Bounds on the magnetization curve of the spin-1/2 Heisenberg antiferromagnet on a bond-depleted diamond lattice, J = (2/3, 3/4, 1/2, 1)

Spins 1/2 sit on an infinite diamond lattice with 1/8 of its bonds removed. Its 3D cell has eight sites (A1 to A4, B1, B2, C1, C2), and C2(0,1,1) is C2 shifted by (0,1,1) cells. Each cell's 14 bonds form four symmetry classes:
class 1, J₁ = 2/3: A1–C1, A2–C2, A3–C1, A4–C2(0,1,1) (making three-site paths)
class 2, J₂ = 3/4: A1–B2(0,−1,0), A2–B1, A3–B2(0,0,1), A4–B1 (making three-site paths)
class 3, J₃ = 1/2: A1–A2, A1–A2(1,0,0), A3–A4, A3–A4(1,0,0) (making chains)
class 4, J₄ = 1: B1–B2, B1–B2(−1,0,0) (making chains)
H = Σ J Sᵢ·Sⱼ − h Σ Sᶻᵢ counts each bond once, with ħ = 1. Bound the ground-state energy per site e at every h ≥ 0, and the field h* at which all spins become polarized.

Decimal bounds and ranges are rounded outwards (lower ends down, upper ends up). Gaps and the trial energy's size come from the rounded bounds.

Let c₁, c₂, c₃, c₄ be the mean of ⟨S·S⟩ over each class, and m that of ⟨Sᶻ⟩, which by site letter is m = (1/2)m(A) + (1/4)m(B) + (1/4)m(C). Then e = (1/3)c₁ + (3/8)c₂ + (1/4)c₃ + (1/4)c₄ − hm. A piece with total spin T has Tᶻ ≤ T, so any rising line under its levels, plotted against T, is an operator inequality in Tᶻ. Averaged over the piece's symmetry copies, it holds for these means in any state. S₁, S₂, … are a piece's spins as listed, and a sum of spins shares its letter with its quantum number.

The bond A1–C1 has levels −3/4, 1/4 at T = 0, 1, so c₁ ≥ max[−3/4, m(A) + m(C) − 3/4].
The bond A1–B2(0,−1,0) likewise gives c₂ ≥ max[−3/4, m(A) + m(B) − 3/4].
The bond A1–A2 likewise gives c₃ ≥ max[−3/4, 2m(A) − 3/4].
The bond B1–B2 likewise gives c₄ ≥ max[−3/4, 2m(B) − 3/4].
(a) On the four-arm star {B1, A2, A4, B2, B2(−1,0,0)}, K = S₂+S₃+S₄+S₅ and T = S₁+K give S₁·K = (1/2)T(T+1) − (1/2)K(K+1) − 3/8. Its lowest level for each T is −1, −3/2, 1 at T = 1/2, 3/2, 5/2, and Tᶻ averages to 2m(A) + 3m(B). So
  2c₂ + 2c₄ ≥ max[−3/2, 5m(A) + (15/2)m(B) − 21/4].
(b) The four-arm star {A1, A2, C1, A2(1,0,0), B2(0,−1,0)} has the levels of (a), and Tᶻ averages to 3m(A) + m(B) + m(C). So
  c₁ + c₂ + 2c₃ ≥ max[−3/2, (15/2)m(A) + (5/2)m(B) + (5/2)m(C) − 21/4].
(c) On the two-arm star {B1, A2, A4}, K = S₂+S₃ and T = S₁+K give S₁·K = (1/2)T(T+1) − (1/2)K(K+1) − 3/8. Its lowest level for each T is −1, 1/2 at T = 1/2, 3/2, and Tᶻ averages to 2m(A) + m(B). So
  2c₂ ≥ max[−1, 3m(A) + (3/2)m(B) − 7/4].
(d) The two-arm star {C1, A1, A3} has the levels of (c), and Tᶻ averages to 2m(A) + m(C). So
  2c₁ ≥ max[−1, 3m(A) + (3/2)m(C) − 7/4].

Minimizing e under these, with c₁ ≤ 1/4, c₂ ≤ 1/4, c₃ ≤ 1/4, c₄ ≤ 1/4, |m(A)| ≤ 1/2, |m(B)| ≤ 1/2 and |m(C)| ≤ 1/2, gives a broken line:
h | optimal c₁, c₂, c₃, c₄ | optimal m(A), m(B), m(C) | e ≥
0 to 35/36 | −1/2, −5/14, −9/28, −11/28 | 3/14, 5/28, 1/28 | −23/48 − (9/56)h
35/36 to 11/5 | −2/17, −7/17, −33/68, −23/68 | 9/68, 7/34, 1/2 | −163/408 − (33/136)h
11/5 to 8/3 | 1/14, −2/7, −3/28, −13/28 | 9/28, 1/7, 1/2 | −19/84 − (9/28)h
8/3 to 25/8 | 1/4, −1/11, 1/4, −29/44 | 1/2, 1/22, 1/2 | −7/132 − (17/44)h
above 25/8 | 1/4, 1/4, 1/4, 1/4 | 1/2, 1/2, 1/2 | 29/96 − (1/2)h
As e is concave in h, and its slope is at least −1/2, only the corners need proof, each by a positive combination of the inequalities:
  h = 0: e = (1/4)(c₂ + c₄) + (1/8)(c₁ + c₂ + 2c₃) + (5/24)c₁ ≥ −3/16 − 3/16 − 5/48 = −23/48
  h = 35/36: e = (35/144)(c₁ − m(A) − m(C)) + (5/48)(c₂ − m(A) − m(B)) + (5/72)(c₃ − 2m(A)) + (5/72)(c₄ − 2m(B)) + (13/72)(c₂ + c₄) + (13/144)(c₁ + c₂ + 2c₃) ≥ −35/192 − 5/64 − 5/96 − 5/96 − 13/96 − 13/96 = −61/96
  h = 11/5: e = (13/60)(−m(C)) + (1/3)(c₁ − m(A) − m(C)) + (4/15)(c₂ − m(A) − m(B)) + (1/4)(c₃ − 2m(A)) + (17/120)(c₄ − 2m(B)) + (13/120)(c₂ + c₄) ≥ −13/120 − 1/4 − 1/5 − 3/16 − 17/160 − 13/160 = −14/15
  h = 8/3: e = (1/3)(−m(C)) + (1/3)(c₁ − m(A) − m(C)) + (1/4)(c₃ − 2m(A)) + (5/24)(c₄ − 2m(B)) + (1/24)(c₂ + c₄) + (1/12)(4c₂ − 6m(A) − 3m(B)) ≥ −1/6 − 1/4 − 3/16 − 5/32 − 1/32 − 7/24 = −13/12
  h = 25/8: e = (1/6)(−m(A)) + (43/96)(−m(C)) + (1/3)(c₁ − m(A) − m(C)) + (1/4)(c₃ − 2m(A)) + (1/4)(c₄ − 2m(B)) + (3/32)(4c₂ − 6m(A) − 3m(B)) ≥ −1/12 − 43/192 − 1/4 − 3/16 − 3/16 − 21/64 = −121/96

Trial states give upper bounds. In the cone state the spins have azimuth 0° at A1, 180° at A2, 0° at A3, 180° at A4, 0° at B1, 180° at B2, 180° at C1, 0° at C2 in every cell, and one polar angle θ. So e ≤ −(29/96) sin²θ + (29/96) cos²θ − (1/2)h cos θ, which is least at cos θ = (12/29)h, up to 1.
State 1 has A1, A3, B1 and C2 down and the rest up: c₁ = −1/4, c₂ = −1/4, c₃ = −1/4, c₄ = −1/4 and m = 0, so e ≤ −29/96.
State 2 has all spins up: c₁ = 1/4, c₂ = 1/4, c₃ = 1/4, c₄ = 1/4 and m = 1/2, so e ≤ 29/96 − (1/2)h.

The pieces are added one at a time below. Gaps are relative to 0.302, the size of the trial energy at h = 0. The last column is what the inequalities allow once e is at most the trial energy, before that is rounded.
h | e ≥ from bonds | with (a) | with (b) | with (c) | with (d) | e ≤ | gap | m over its saturated value
0 | −0.907 | −0.719 | −0.532 | −0.532 | −0.480 | −0.302 (state 1) | 59% | ≤ 0.58
0.5 | −0.907 | −0.719 | −0.585 | −0.585 | −0.560 | −0.327 (cone) | 77% | ≤ 0.70
1 | −0.907 | −0.750 | −0.643 | −0.643 | −0.643 | −0.405 (cone) | 79% | ≤ 0.81
1.5 | −0.928 | −0.803 | −0.764 | −0.764 | −0.764 | −0.534 (cone) | 76% | 0.07 to 0.90
2 | −0.990 | −0.896 | −0.885 | −0.885 | −0.885 | −0.715 (cone) | 56% | 0.23 to 0.97
2.5 | −1.073 | −1.053 | −1.053 | −1.030 | −1.030 | −0.947 (state 2) | 27% | 0.40 to 1.00
3 | −1.261 | −1.250 | −1.250 | −1.213 | −1.213 | −1.197 (state 2) | 5.3% | 0.68 to 1.00

Above h = 25/8 the lower bound equals the polarized state's energy, so h* ≤ 25/8. The cone is lower than that state up to h = 29/12. Small tilts εu, with u = 3, −3, 3, −3, 9, −9, −1, 1 on A1, A2, A3, A4, B1, B2, C1, C2, do better. As Σ(uᵢ − uⱼ)² is 64, 576, 144 and 648 by class, they change a cell's energy by ε²/2 times hΣSᵢuᵢ² − ΣJSᵢSⱼ(uᵢ − uⱼ)² = 100h − 896/3, which is negative for h < 224/75. So 2.986 ≤ h* ≤ 3.125.